An electron in a layer with image forces and an electric field: Temple and Lehmann bounds

In effective atomic units, H = −½ d²/dz² − 0.25/z − z acts in the 1D continuum region 0 < z < 3, with ψ = 0 on both walls. The 1/z term is the attraction to an image charge. The electric force is 1, towards the right wall. Enclose E, the lowest level.

Bounds, including intermediate ones, are rounded outwards (lower ones down, upper ones up). Gaps and percentages come from the printed numbers.

If E < ρ ≤ E₂, the second level, then (H − E)(H − ρ) ≥ 0. That gives Temple's E ≥ ⟨H⟩ − variance/(ρ − ⟨H⟩) whenever ⟨H⟩ < ρ. The term −z is at least −3. Removing the wall at z = 3 lowers every level, to the Coulomb level n = 2, so E₂ ≥ −0.25²/(2·2²) − 3 ≥ −3.008. A share 0.12 of the kinetic energy holds −0.25/z above its level n = 1, −0.03125/0.12. The other 0.88 sees the empty cavity, whose second level exceeds 2.193, so E₂ ≥ 0.88·2.193 − 0.03125/0.12 − 3 ≥ −1.331. The tangent 0.25/z ≤ (3/32)/z² + 1/6 turns the empty cavity's Bessel order 1/2 into 1/4. That function's second positive zero exceeds 5.906, so E₂ ≥ 5.906²/18 − 1/6 − 3 ≥ −1.229. For a higher floor, a polynomial with one node whose local energy Hψ/ψ is proved to exceed 0.48 shows that E₂ does too. Rounding down, take ρ = 0.4.

Put z = 3x and write ψ = f(x). On 0 < x < 1,
  Hf = [−2x f″ − (3 + 108x²)f]/(36x).
The measure is dx, and f needs f(0) = 0 and f(1) = 0. The first three basis functions are
  f₁ = x − x²,  Hf₁ = 1/36 + (1/12)x − 3x² + 3x³
  f₂ = x² − x³,  Hf₂ = −1/9 + (1/4)x + (1/12)x² − 3x³ + 3x⁴
  f₃ = x³ − x⁴,  Hf₃ = −(1/3)x + (7/12)x² + (1/12)x³ − 3x⁴ + 3x⁵
i, j | ⟨fᵢ, fⱼ⟩ | ⟨fᵢ, Hfⱼ⟩ | ⟨Hfᵢ, Hfⱼ⟩
1, 1 | 1/30 | −83/2160 | 2369/45360
1, 2 | 1/60 | −167/7560 | 569/20160
2, 2 | 1/105 | −179/15120 | 1649/90720
1, 3 | 1/105 | −23/1680 | 1663/90720
2, 3 | 1/168 | −1/140 | 449/36288
3, 3 | 1/252 | −41/10080 | 49/4752

Alone, f₁ has ⟨H⟩ = −83/72 ≈ −1.153 and variance 0.2379. Subtracting 0.2379/1.553 ≈ 0.153 gives E ≥ −1.306.
The 2×2 secular equation 3024ε² + 1848ε − 2519 = 0 has roots −1.2680 and 0.65693 (rounded up), so E ≤ −1.2680. Lehmann's vector, which maximizes the Temple bound, is near
  f = 3f₁ + f₂ = 3x − 2x² − x³,
  Hf = −1/36 + ½x − (107/12)x² + 6x³ + 3x⁴,
with ⟨H⟩ = −1853/1548 ≈ −1.1970 and variance 0.1728. Subtracting 0.1728/1.597 ≈ 0.1082 gives E ≥ −1.306.
The 3×3 secular equation 1728ε³ − 5496ε² − 5840ε + 4955 = 0 has roots −1.2680, 0.58536 and 3.8633 (rounded up), so E ≤ −1.2680. Lehmann's vector is near
  f = f₁ + f₂ − f₃ = x − 2x³ + x⁴,
  Hf = −1/12 + (2/3)x − (7/2)x² − (1/12)x³ + 6x⁴ − 3x⁵,
with ⟨H⟩ = −573/496 ≈ −1.15524 and variance 0.20494. Subtracting 0.20494/1.5552 ≈ 0.13178 gives E ≥ −1.288.

More polynomials close the gap, which is given relative to Δ = E₂ − E ≈ 1.76:
functions | Ritz upper | Temple with Ritz's vector | Lehmann lower | gap/Δ | seconds
1 | −1.15 | −1.31 | −1.31 | 0.091 | 0.002
2 | −1.268 | −1.374 | −1.305 | 0.021 | 0.002
3 | −1.268 | −1.373 | −1.287 | 0.011 | 0.003
4 | −1.2764 | −1.2862 | −1.2786 | 0.0013 | 0.006
6 | −1.27699 | −1.27735 | −1.27714 | 8.5e-5 | 0.009
8 | −1.277000933 | −1.277001095 | −1.277000989 | 3.2e-8 | 0.01

The lower bound that each floor gives, with three functions:
floor | ρ | Lehmann
free atom | −3.008 | no bound
shared kinetic energy | −1.331 | no bound
inverse-square tangent | −1.229 | −4.9651
local energy | 0.48 | −1.2799
At ρ = 0.4, raising the lower bound from −1.287 to −1.277000989 closes 53% of the 3-function gap.

The lowest level of H + gz is concave in g, with slope ⟨z⟩. Local-energy bounds put it above −1.259175 at g = 0.01, above −1.294858 at g = −0.01 and below −1.277000 at g = 0. The two chords give 1.7825 ≤ ⟨z⟩ ≤ 1.7858.